Two coupled potential curves

(a) A particle on the line with two internal states has H = −d²/dx² + [[V₁, C], [C, V₂]] (ħ²/2m = 1), with V₁ = 4x² + x, V₂ = x² − 4x and C = x. Enclose its lowest energy E₀.
(b) As in (a), with V₁ = 4x² + 2x.

Bounds are rounded outwards (lower ones down, upper ones up). Gaps and percentages come from the rounded numbers as printed.

(a) Each channel obeys −d²/dx² ≥ W′ − W² with a W of its own. So with Uᵢ = Vᵢ + Wᵢ′ − Wᵢ², H ≥ E if U₁ > E and (U₁ − E)(U₂ − E) ≥ C² everywhere.

Take W₁ = W₂ = 5x/6 − 5/3, and E = −17/5. Then
  U₁ − E = 119x²/36 + 34x/9 + 131/90 = (119/36)(x + 4/7)² + 79/210
  U₂ − E = 11x²/36 − 11x/9 + 131/90
  (U₁ − E)(U₂ − E) − C² = 1309x⁴/1296 − 935x³/324 − 13x²/36 + 3013x/810 + 17161/8100 = (1309/1296)(x² − 10x/7 − 5/4)² + (23/224)(x + 63/115)² + 75021/147200
so E₀ ≥ −17/5 = −3.4.

Upper bound. Put exp(−a(x − bᵢ)²/2) in channel i, with overlap exp(−a(b₁ − b₂)²/4). For a = 1, b₁ = 2 and b₂ = 2, the channels' energies are 1/2 + 2 + 18 = 41/2 and 1/2 + 1/2 − 4 = −3, and their coupling is 2. So E₀ ≤ 35/4 − √((47/4)² + 4) = 35/4 − √2273/4 < −3.1689.

So −3.4000 ≤ E₀ ≤ −3.1689, a gap of 23% of the height above the lower adiabatic curve's minimum (1.01). Numerically (uncertified) E₀ ≈ −3.17398. On the same scale the lower bound misses it by 22%, and the upper by 0.50%.

(b) Take W₁ = W₂ = 3x/4 − 3/2, and E = −55/16. Then
  U₁ − E = 55x²/16 + 17x/4 + 31/16 = (55/16)(x + 34/55)² + 549/880
  U₂ − E = 7x²/16 − 7x/4 + 31/16
  (U₁ − E)(U₂ − E) − C² = 385x⁴/256 − 133x³/32 − 119x²/128 + 155x/32 + 961/256 = (385/256)(x² − 76x/55 − 7/5)² + (721/1760)(x − 858/721)² + 5217/23072
so E₀ ≥ −55/16 = −3.4375.

For a = 1, b₁ = 2 and b₂ = 2, the channels' energies are 1/2 + 2 + 20 = 45/2 and 1/2 + 1/2 − 4 = −3, and their coupling is 2. So E₀ ≤ 39/4 − √((51/4)² + 4) = 39/4 − √2665/4 < −3.1559.

So −3.4375 ≤ E₀ ≤ −3.1559, a gap of 28% of the height above the lower adiabatic curve's minimum (1.01). Numerically (uncertified) E₀ ≈ −3.15994. On the same scale the lower bound misses it by 27%, and the upper by 0.40%.